The anatomy of a DQG certificate for HPP⁺, (10e, 9o)

The model geometry is linear, with these bond lengths in Å: P1–P2 1.87; P2–H 1.42. H is the Coulomb Hamiltonian of 10 electrons in the 9 natural orbitals of a ¹A₁ CASSCF/cc-pVDZ solution, with 10 inner orbitals (6 a₁, 2 b₁, 2 b₂) kept full. This finite model is defined by its integrals in double precision, and its lower bounds say nothing about the continuum.

Orbitals (C2v labels; main atomic weights):
1 (a₁): mainly s (σ); P1 3s 65%, P2 3s 18%
2 (a₁): σ(P2–H); P2 3s 37%, H 1s 25%, P2 3p 18%
3 (a₁): σ(P1–P2, P2–H); P1 3p 41%, P2 3p 28%
4 (b₁), 5 (b₂): π(P1–P2); P2 3p 54%, P1 3p 44%
6 (b₁), 7 (b₂): π*(P1–P2); P1 3p 54%, P2 3p 44%
8 (a₁): σ*(P1–P2, P2–H); P2 3s 31%, P1 3p 30%, H 1s 30%
9 (a₁): σ*(P1–P2, P2–H); P2 3p 42%, H 1s 25%, P1 3p 20%

The determinant Φ with occupations |222220000⟩ lies at −681.6944 hartree. E is H's lowest singlet eigenvalue, in millihartree (mEh) from there, and −E will be called the correlation energy. Which spin and symmetry blocks of the D, Q and G conditions carry the lower bound, and which squares hold its slack?

Energy bounds are rounded outwards (lower ones down, upper ones up). The gaps and percentages that follow come from the printed numbers, except the channels' shares in Φ and Ψ, which are rounded to add up to 100%.

⟨H⟩ is linear in the one- and two-electron density matrices (the moments), so its minimum under conditions that every state obeys is a lower bound, here certified in interval arithmetic. The minimizing moments are called the optimum. With annihilators a, occupations n = a†a and their total N, ⟨B†B⟩ ≥ 0 for any linear combination B of monomials aa (D), a†a† (Q) or a†a (G). For aaa (T1) or a†aa (T2), the three-electron terms cancel in ⟨B†B + BB†⟩ ≥ 0. T2′ is ⟨B†B + CC†⟩ ≥ 0, where C is of type a†aa and B adds single annihilators to it. The moments are spin-invariant, and obey the sum rules ⟨X(N − 10)⟩ = ⟨XS_z⟩ = 0 for X = 1 or a†a. So the 10 electrons form 15 singlet and 30 triplet pairs, and the 8 holes 10 and 18. The singlet operators are P(p,q) = (a_p↑a_q↓ + a_q↑a_p↓)/√2, P(p,p) = a_p↑a_p↓ and C(p,q) = (a†_p↑a_q↑ + a†_p↓a_q↓)/√2, and the triplets are represented by R(p,q) = a_p↑a_q↑ and M(p,q) = a†_p↑a_q↓. Each condition thus splits into a singlet and a triplet channel, which are matrices with a row for each operator.

Full CI (1,436 ¹A₁ functions) gives a state Ψ with the leading weights |222220000⟩ 0.873, |222111100⟩ 0.023, |222022000⟩ 0.023, |222200200⟩ 0.023, |221121010⟩ 0.0071, |221210110⟩ 0.0071 and occupations 1.990, 1.973, 1.956, 1.906, 1.906, 0.100, 0.100, 0.055, 0.015. Ψ proves E ≤ −122.941 and is numerically exact, so a lower bound's gap to that is its own slack. DQG gives E ≥ −146.8 in 0.7 s, a gap of 23.859 mEh, or 19% of the correlation energy.

The multipliers found write H − L = Σ w B†B, with L the bound and w ≥ 0 in mEh, up to the sum rules and the spin average. So in Φ the squares add up to −L = 146.8 mEh. These are the largest, with the leading terms of each normalized B (all such details are uncertified).
block | terms of B that annihilate Φ | its other terms | w | ⟨B†B⟩ in Φ | product
G singlet A₁ | 0.42 C(8,9) + 0.41 C(3,8) − 0.34 C(4,6) + … | 0.27 C(2,2) − 0.17 C(1,1) − 0.16 C(6,4) − 0.16 C(7,5) + 0.09 C(8,3) + … | 1059 | 0.062 | 65.7
G singlet A₁ | 0.60 C(3,9) − 0.45 C(2,8) + 0.30 C(8,9) + … | 0.17 C(2,2) + 0.09 C(9,3) − 0.09 C(8,2) + 0.08 C(6,4) + 0.08 C(7,5) + … | 477 | 0.029 | 13.8
Q singlet A₁ | 0.61 P†(1,1) − 0.41 P†(1,2) − 0.41 P†(1,3) + … | 0.10 P†(6,6) + 0.10 P†(7,7) + 0.05 P†(8,8) − 0.04 P†(8,9) + 0.03 P†(9,9) | 567 | 0.023 | 13.0
G triplet A₁ | 0.60 M(2,8) + 0.50 M(2,9) − 0.23 M(3,8) + … | −0.06 M(8,2) + 0.06 M(8,3) + 0.05 M(6,4) + 0.05 M(7,5) − 0.05 M(9,2) + … | 537 | 0.016 | 8.59
That is 69% of the sum.

In Ψ they add up to the gap, and the bound would be exact if every B annihilated Ψ. These are the largest there.
block | terms of B that annihilate Φ | its other terms | w | ⟨B†B⟩ in Ψ | product
G singlet A₁ | 0.42 C(8,9) + 0.41 C(3,8) − 0.34 C(4,6) + … | 0.27 C(2,2) − 0.17 C(1,1) − 0.16 C(6,4) − 0.16 C(7,5) + 0.09 C(8,3) + … | 1059 | 0.0020 | 2.12
G singlet A₁ | 0.60 C(3,9) − 0.45 C(2,8) + 0.30 C(8,9) + … | 0.17 C(2,2) + 0.09 C(9,3) − 0.09 C(8,2) + 0.08 C(6,4) + 0.08 C(7,5) + … | 477 | 0.0025 | 1.19
G singlet B₁ | 0.48 C(2,6) − 0.41 C(4,8) − 0.36 C(1,4) + … | 0.06 C(6,2) − 0.05 C(8,4) + 0.01 C(6,1) + … | 235 | 0.0046 | 1.08
G singlet B₂ | 0.48 C(2,7) − 0.41 C(5,8) − 0.36 C(1,5) + … | 0.06 C(7,2) − 0.05 C(8,5) + 0.01 C(7,1) + … | 235 | 0.0046 | 1.08
That is 23% of the sum.

Each channel's share of those two sums, over all its squares before rounding, and the bound without it:
channel | rows | in Φ | in Ψ | E ≥ without it | factor on the gap
D singlet | 45 | 6% | 5% | −150.1 | ×1.14
D triplet | 36 | < 1% | < 1% | −146.8 | ×1.00
Q singlet | 45 | 18% | 20% | −168.4 | ×1.91
Q triplet | 36 | < 1% | 8% | −149.0 | ×1.09
G singlet | 81 | 62% | 47% | −864 | ×31.1
G triplet | 81 | 14% | 20% | −158.3 | ×1.48

Without the G singlet, the optimum violates G, for example on orbitals 4, 5 [π(P1–P2)] and 6, 7 [π*(P1–P2)]. Take B₁ = a†₇↑a₅↑, B₂ = a†₄↑a₆↑ and B₃ = a†₄↓a₆↓.
rounded mean of | Ψ | optimum
B₁†B₁ = n₅↑(1−n₇↑) = n₅↑ − n₅↑n₇↑ | 0.945 | 0.621
B₂†B₂ = (1−n₄↑)n₆↑ = n₆↑ − n₄↑n₆↑ | 0.042 | 0.227
B₃†B₃ = (1−n₄↓)n₆↓ = n₆↓ − n₄↓n₆↓ | 0.042 | 0.227
B₁†B₂ = a†₅↑a₇↑a†₄↑a₆↑ = a†₄↑a†₅↑a₇↑a₆↑ | −0.041 | −0.421
B₁†B₃ = a†₅↑a₇↑a†₄↓a₆↓ = a†₄↓a†₅↑a₇↑a₆↓ | −0.091 | −0.428
B₂†B₃ = a†₆↑a₄↑a†₄↓a₆↓ = −a†₄↓a†₆↑a₆↓a₄↑ | 0.011 | −0.028
For B = B₁ + B₂ + B₃, the last column gives ⟨B†B⟩ = 0.621 + 0.227 + 0.227 − 2×0.421 − 2×0.428 − 2×0.028 = −0.679, against 0.787 in Ψ.

Without the Q singlet, the optimum violates Q, for example on orbitals 4 [π(P1–P2)] and 6 [π*(P1–P2)]. Take B₁ = a†₆↑a†₆↓ and B₂ = a†₄↑a†₄↓.
rounded mean of | Ψ | optimum
B₁†B₁ = (1−n₆↑)(1−n₆↓) = 1 − n₆↑ − n₆↓ + n₆↑n₆↓ | 0.931 | 0.916
B₂†B₂ = (1−n₄↑)(1−n₄↓) = 1 − n₄↑ − n₄↓ + n₄↑n₄↓ | 0.028 | 0.027
B₁†B₂ = a₆↓a₆↑a†₄↑a†₄↓ = a†₄↑a†₄↓a₆↓a₆↑ | −0.155 | −0.183
In the last column the cross term's size exceeds the Cauchy–Schwarz limit √(0.916×0.027) = 0.157. For B = B₁ + 4B₂, ⟨B†B⟩ = 0.916 + 16×0.027 − 8×0.183 = −0.116, against 0.139 in Ψ.

Without the G triplet, the optimum violates G, for example on orbitals 4, 5 [π(P1–P2)] and 6, 7 [π*(P1–P2)]. Take B₁ = a†₇↑a₅↓, B₂ = a†₆↑a₄↓ and B₃ = a†₄↑a₆↓.
rounded mean of | Ψ | optimum
B₁†B₁ = n₅↓(1−n₇↑) = n₅↓ − n₅↓n₇↑ | 0.934 | 0.927
B₂†B₂ = n₄↓(1−n₆↑) = n₄↓ − n₄↓n₆↑ | 0.934 | 0.927
B₃†B₃ = (1−n₄↑)n₆↓ = n₆↓ − n₄↑n₆↓ | 0.031 | 0.042
B₁†B₂ = a†₅↓a₇↑a†₆↑a₄↓ = −a†₅↓a†₆↑a₇↑a₄↓ | 0.017 | 0.011
B₁†B₃ = a†₅↓a₇↑a†₄↑a₆↓ = a†₄↑a†₅↓a₇↑a₆↓ | 0.050 | 0.097
B₂†B₃ = a†₄↓a₆↑a†₄↑a₆↓ = −a†₄↑a†₄↓a₆↓a₆↑ | 0.155 | 0.188
For B = B₁ + 2B₂ − 9B₃, the last column gives ⟨B†B⟩ = 0.927 + 4×0.927 + 81×0.042 + 4×0.011 − 18×0.097 − 36×0.188 = −0.433, against 0.769 in Ψ.

Without the D singlet, the optimum violates D, for example on orbitals 4 [π(P1–P2)] and 6, 7 [π*(P1–P2)]. Take B₁ = a₄↓a₄↑, B₂ = a₇↓a₇↑ and B₃ = a₆↓a₆↑.
rounded mean of | Ψ | optimum
B₁†B₁ = n₄↑n₄↓ | 0.934 | 0.926
B₂†B₂ = n₇↑n₇↓ | 0.031 | 0.031
B₃†B₃ = n₆↑n₆↓ | 0.031 | 0.031
B₁†B₂ = a†₄↑a†₄↓a₇↓a₇↑ | −0.014 | 0.000
B₁†B₃ = a†₄↑a†₄↓a₆↓a₆↑ | −0.155 | −0.163
B₂†B₃ = a†₇↑a†₇↓a₆↓a₆↑ | 0.008 | −0.023
For B = B₁ + 3B₂ + 5B₃, the last column gives ⟨B†B⟩ = 0.926 + 9×0.031 + 25×0.031 + 6×0.000 − 10×0.163 − 30×0.023 = −0.340, against 0.594 in Ψ.

Without the Q triplet, the optimum violates Q, for example on orbitals 1 [mainly s (σ)], 2 [σ(P2–H)], 5 [π(P1–P2)] and 7 [π*(P1–P2)]. Take B₁ = a†₁↑a†₂↑ and B₂ = a†₅↑a†₇↑.
rounded mean of | Ψ | optimum
B₁†B₁ = (1−n₁↑)(1−n₂↑) = 1 − n₁↑ − n₂↑ + n₁↑n₂↑ | 0.0001 | 0.0037
B₂†B₂ = (1−n₅↑)(1−n₇↑) = 1 − n₅↑ − n₇↑ + n₅↑n₇↑ | 0.0052 | 0.0019
B₁†B₂ = a₂↑a₁↑a†₅↑a†₇↑ = a†₅↑a†₇↑a₂↑a₁↑ | 0.0000 | 0.0045
In the last column the cross term's size exceeds the Cauchy–Schwarz limit √(0.0037×0.0019) = 0.0027. For B = B₁ − B₂, ⟨B†B⟩ = 0.0037 + 0.0019 − 2×0.0045 = −0.0034, against 0.0053 in Ψ.

Dropping a single symmetry block of G gives these lower bounds, and factors on the gap.
symmetry | rows | singlet | triplet
A₁ | 33 | −863 (×31.0) | −157.8 (×1.46)
A₂ | 8 | −148.8 (×1.08) | −146.9 (×1.00)
B₁ | 20 | −152.8 (×1.25) | −147.0 (×1.01)
B₂ | 20 | −152.8 (×1.25) | −147.0 (×1.01)

Adding three-index channels to DQG, one at a time:
added | rows | E ≥ | gap closed | seconds
T1 doublet | 240 | −134.89 | 50% | 0.7
T1 quartet | 84 | −145.1 | 7.1% | 0.5
T2′ doublet | 738 | −124.348 | 94% | 4.7
T2′ quartet | 324 | −134.36 | 52% | 0.9
all four | 1386 | −124.348 | 94% | 6.6